Ground-state phase diagram of the 4-state Potts model on the checkerboard lattice

The infinite checkerboard lattice consists of the integer points (x, y) with x + y odd, with metric R² = x² + y². Only symmetries that also keep the grid of points with x and y both even count. Each site has one of 4 colours s, and H = Σ J δ(sᵢ, sⱼ), counting each pair once, with couplings labelled by symmetry class.

class | R² | example | pairs per site
1 | 2 | (1,0) to (0,1) | 2
2 | 4 | (−1,0) to (1,0) | 1
7′ | 20 | (0,−1) to (4,1) | 2

Bound the ground-state energy per site, E₀, for all real J₁, J₂ and J₇′.

With spatial averages P = ⟨δ(sᵢ, sⱼ)⟩, the energy per site is E = 2J₁P₁ + J₂P₂ + 2J₇′P₇′. An inequality that holds in every state of a small cluster can be averaged over all the cluster's symmetry images. That makes it a linear constraint on these moments in any configuration, periodic or not. Below, a, b, c, … are the values on a cluster's sites, in order, and brackets give the classes of their pairs.

On the right triangle a (−1,0), b (1,0), c (0,1) [ac, bc in class 1; ab in 2], weights 1, 1, −1 give ⟨Σ N²⟩ = 3 − 4P₁ + 2P₂ ≥ 1, or L₁ = 1 − 2P₁ + P₂ ≥ 0. Here N is the total weight of the sites of one colour, and 4 integers with a given sum have the least Σ N² when as equal as possible.
On the parallelogram a (4,1), b (3,0), c (1,0), d (0,−1) [ab, cd in 1; bc in 2; da in 7′], one of a = b, b = c, c = d, d ≠ a must fail. Their failure rates obey 2(1 − P₁) + (1 − P₂) + (P₇′) ≥ 1, or L₂ = 2 − 2P₁ − P₂ + P₇′ ≥ 0.
On a (−1,0), b (3,0), c (0,1), d (1,4) [ac in 1; bc, cd in a further class 4, with R² = 10; ab in a further class 5, with R² = 16; ad, bd in 7′], weights 1, 1, −1, 1 give ⟨Σ N²⟩ = 4 − 2P₁ + 4P₇′ − 4P₄ + 2P₅ ≥ 1+1, or 1 − P₁ + 2P₇′ − 2P₄ + P₅ ≥ 0. On a (0,−1), b (−1,0), c (1,0), d (3,0), e (0,1) [ab, ac, be, ce in 1; ae, bc, cd in 2; ad, de in 4; bd in 5], weights 1, −1, −1, 1, 1 give ⟨Σ N²⟩ = 5 − 8P₁ + 2P₂ + 4P₄ − 2P₅ ≥ 1, or 2 − 4P₁ + P₂ + 2P₄ − P₅ ≥ 0. Adding these two cancels P₄ and P₅ and leaves L₃ = 3 − 5P₁ + P₂ + 2P₇′ ≥ 0.

These, with the obvious P₁ ≥ 0, P₂ ≥ 0, 1 − P₂ ≥ 0, P₇′ ≥ 0 and 1 − P₇′ ≥ 0, enclose a polytope with 11 vertices. As E is linear, its least value at a vertex bounds E₀ from below.

vertex | k with Lₖ = 0 | P₁ | P₂ | P₇′ | E
I | 1, 2 | 1 | 1 | 1 | 2J₁ + J₂ + 2J₇′
II | – | 0 | 1 | 1 | J₂ + 2J₇′
III | 1 | 1/2 | 0 | 0 | J₁
IV | – | 0 | 0 | 0 | 0
V | 2 | 1/2 | 1 | 0 | J₁ + J₂
VI | 1 | 1/2 | 0 | 1 | J₁ + 2J₇′
VII | – | 0 | 1 | 0 | J₂
VIII | – | 0 | 0 | 1 | 2J₇′
IX | 1, 2, 3 | 4/5 | 3/5 | 1/5 | (8J₁ + 3J₂ + 2J₇′)/5
X | 2, 3 | 5/7 | 4/7 | 0 | (10J₁ + 4J₂)/7
XI | 1, 3 | 2/3 | 1/3 | 0 | (4J₁ + J₂)/3

Periodic structures realize these:
I: colour 1 everywhere.
II: colour 1 where x ≡ 0 mod 2; otherwise colour 2 (2-site cell).
III: colour 1 where x + y ≡ 1 mod 4; otherwise colour 2 (4-site √2×√2 cell).
IV: colour 1 at (0,1); colour 2 at (0,3); colour 3 at (1,2); otherwise colour 4, with periods (2,2), (2,−2) (4-site √2×√2 cell).
V: colour 1 at (−1,−2), (1,−2), (3,−2), (5,−2), (−2,−1), (0,−1), (−1,0), (1,0), (3,0), (5,0), (−2,1), (0,1), (−2,3), (0,3), (−2,5), (0,5); otherwise colour 2, with periods (8,0), (0,8) (32-site 4×4 cell).
VI: colour 1 at (−1,−2), (3,−2), (−2,−1), (4,−1), (1,0), (5,0), (0,1), (2,1), (1,2), (5,2), (−2,3), (4,3), (−1,4), (3,4), (0,5), (2,5); otherwise colour 2, with periods (8,0), (0,8) (32-site 4×4 cell).
VII: colour 1 at (−2,−1), (0,−1), (−2,1), (0,1), (−2,3), (0,3), (−2,5), (0,5); colour 2 at (2,−1), (4,−1), (2,1), (4,1), (2,3), (4,3), (2,5), (4,5); colour 3 at (−1,−2), (1,−2), (3,−2), (5,−2), (−1,0), (1,0), (3,0), (5,0); otherwise colour 4, with periods (8,0), (0,8) (32-site 4×4 cell).
VIII: colour 1 at (−2,−1), (4,−1), (0,1), (2,1), (−2,3), (4,3), (0,5), (2,5); colour 2 at (−1,−2), (3,−2), (1,0), (5,0), (1,2), (5,2), (−1,4), (3,4); colour 3 at (1,−2), (5,−2), (−1,0), (3,0), (−1,2), (3,2), (1,4), (5,4); otherwise colour 4, with periods (8,0), (0,8) (32-site 4×4 cell).

No structure was found for IX, X or XI, so the bounds do not meet everywhere. At J₁ = −2, J₂ = 1, J₇′ = 1, for example, XI and III give −7/3 ≤ E₀ ≤ −2, a gap of 6.7% of the range of the realized vertices' energies, −2 to 3. A structure found away from the vertices narrows this gap. A realized vertex is a ground state wherever no adjacent vertex (in brackets) is lower, for example:
II: J₁ ≥ 0 (I), J₇′ ≤ 0 (VII), J₂ ≤ 0 (VIII).
III: J₁ ≤ 0 (IV), J₇′ ≥ 0 (VI), J₁ + J₂ ≥ 0 (XI).
IV: J₁ ≥ 0 (III), J₂ ≥ 0 (VII), J₇′ ≥ 0 (VIII).
V: J₁ + 2J₇′ ≥ 0 (I), J₁ ≤ 0 (VII), J₁ ≥ J₂ (X).
VI: J₁ + J₂ ≥ 0 (I), J₇′ ≤ 0 (III), J₁ ≤ 0 (VIII).
VII: J₇′ ≥ 0 (II), J₂ ≤ 0 (IV), J₁ ≥ 0 (V).
VIII: J₂ ≥ 0 (II), J₇′ ≤ 0 (IV), J₁ ≥ 0 (VI).

The last table starts from the box in which each moment has its own range, and admits the Lₖ by cluster size. It counts the region's vertices and those that a structure realizes. The searches whose results were kept took 0.3 s.

inequalities | vertices | realized | relative volume
none | 8 | 5 | 1.41
up to 3 sites | 8 | 7 | 1.06
up to 4 sites | 9 | 8 | 1.001
up to 5 sites | 11 | 8 | 1.000